Stability against breakup of charges (+3, +3, −4, −2) of masses (10, 10, 3, 1) in a plane

Four point charges move in a continuous plane, with H = Σ pᵢ²/2mᵢ + Σᵢ<ⱼ qᵢqⱼ/rᵢⱼ and ħ = 1. Particles 1 to 4 have charges +3, +3, −4, −2 and masses 10, 10, 3, 1. E is the bottom of the spectrum, at zero total momentum, with identical particles symmetric in space. Labels such as 13 name groups of particles. Is there a bound state, and by how much?

All bounds are rounded outwards (lower ones down, upper ones up). Percentages come from the printed numbers and, except the first trial function's, are rounded down.

By the HVZ theorem the continuum starts at the lowest breakup into two fragments. A trial energy proves binding only against lower bounds on those. A fragment with no attraction counts as 0, and a pair with attraction −g/r and ν = 1/mᵢ + 1/mⱼ has −2g²/ν. Triples are bounded below by a verified local energy (Barta) or by their pairs. Upper bounds come from Gaussians or from their own breakups. Rounded outwards:
13, 23: g = 12, ν = 13/30, energy [−664.62, −664.61]
14, 24: g = 6, ν = 1.1, energy [−65.46, −65.45]
123: [−897.92, −893.38], at least 34% below its pair 13
124: [−65.58, −65.45], not shown to be below its pair 14
134, 234: [−665.67, −664.61], not shown to be below its pair 13

The breakups, up to symmetry, are:
fragments | their charges | energy
123 + 4 | +2, −2 | [−897.92, −893.38]
13 + 24 | −1, +1 | [−730.08, −730.06]
134 + 2 | −3, +3 | [−665.67, −664.61]
124 + 3 | +4, −4 | [−65.58, −65.45]
12 + 34 | +6, −6 | 0
The lowest is 123 + 4. If the lowest breakup has oppositely charged fragments, their 1/r tail binds them. Here every breakup is of that type. So the system is bound whatever a trial function gives.

A first trial function is exp(−Σ aᵢⱼrᵢⱼ²), with a₁₃ = a₂₃ = 650, a₁₄ = a₂₄ = 13 and the rest zero. Its kinetic energy is Σaν ≈ (2 × 650 × 13/30 + 2 × 13 × 1.1) ≈ 592. Each ⟨1/r⟩ is √(2π/Ω), where Ω is the pair's resistance in a network of conductances aᵢⱼ: Ω₁₂ = 0.003017, Ω₁₃ = Ω₂₃ = 0.001523, Ω₁₄ = Ω₂₄ = 0.03922, Ω₃₄ = 0.03923. The potential energy is 9 × 45.64 − 24 × 64.23 − 12 × 12.66 + 8 × 12.66 ≈ −1181. The total, about −589, is 34% short of −897.92.

Sums of such Gaussians, symmetrized and with every aᵢⱼ locally optimized as a random search adds terms, under a growing cap on their widths, give in ball arithmetic the upper bounds U. Margins are relative, and rounded down.
Gaussians | U | margin below −897.92 | below −893.38 (no proof) | seconds
1 | −728 | −19.0% | −18.6% | 0.03
3 | −876 | −2.45% | −1.95% | 0.09
8 | −917 | 2.12% | 2.64% | 0.4
20 | −925.62 | 3.08% | 3.60% | 1.1
60 | −927.64 | 3.30% | 3.83% | 2.8
200 | −927.79 | 3.32% | 3.85% | 11

U first passes −897.92 with eight Gaussians. The system is bound, by at least 29.8. A separate splitting of H into triples gives E ≥ −967.8, so the binding energy is at most 74.5.

In the last trial state (⟨1/r⟩ is rounded so as to raise the energy, and ⟨r⟩ is uncertified):
pairs | qᵢqⱼ | ⟨1/r⟩ | ⟨r⟩ | ⟨r⟩ of the pair alone
12 | +9 | 47.029 | 0.0308 | –
13, 23 | −12 | 91.815 | 0.0226 | 0.0181
14, 24 | −6 | 16.278 | 0.122 | 0.0917
34 | +8 | 15.010 | 0.123 | –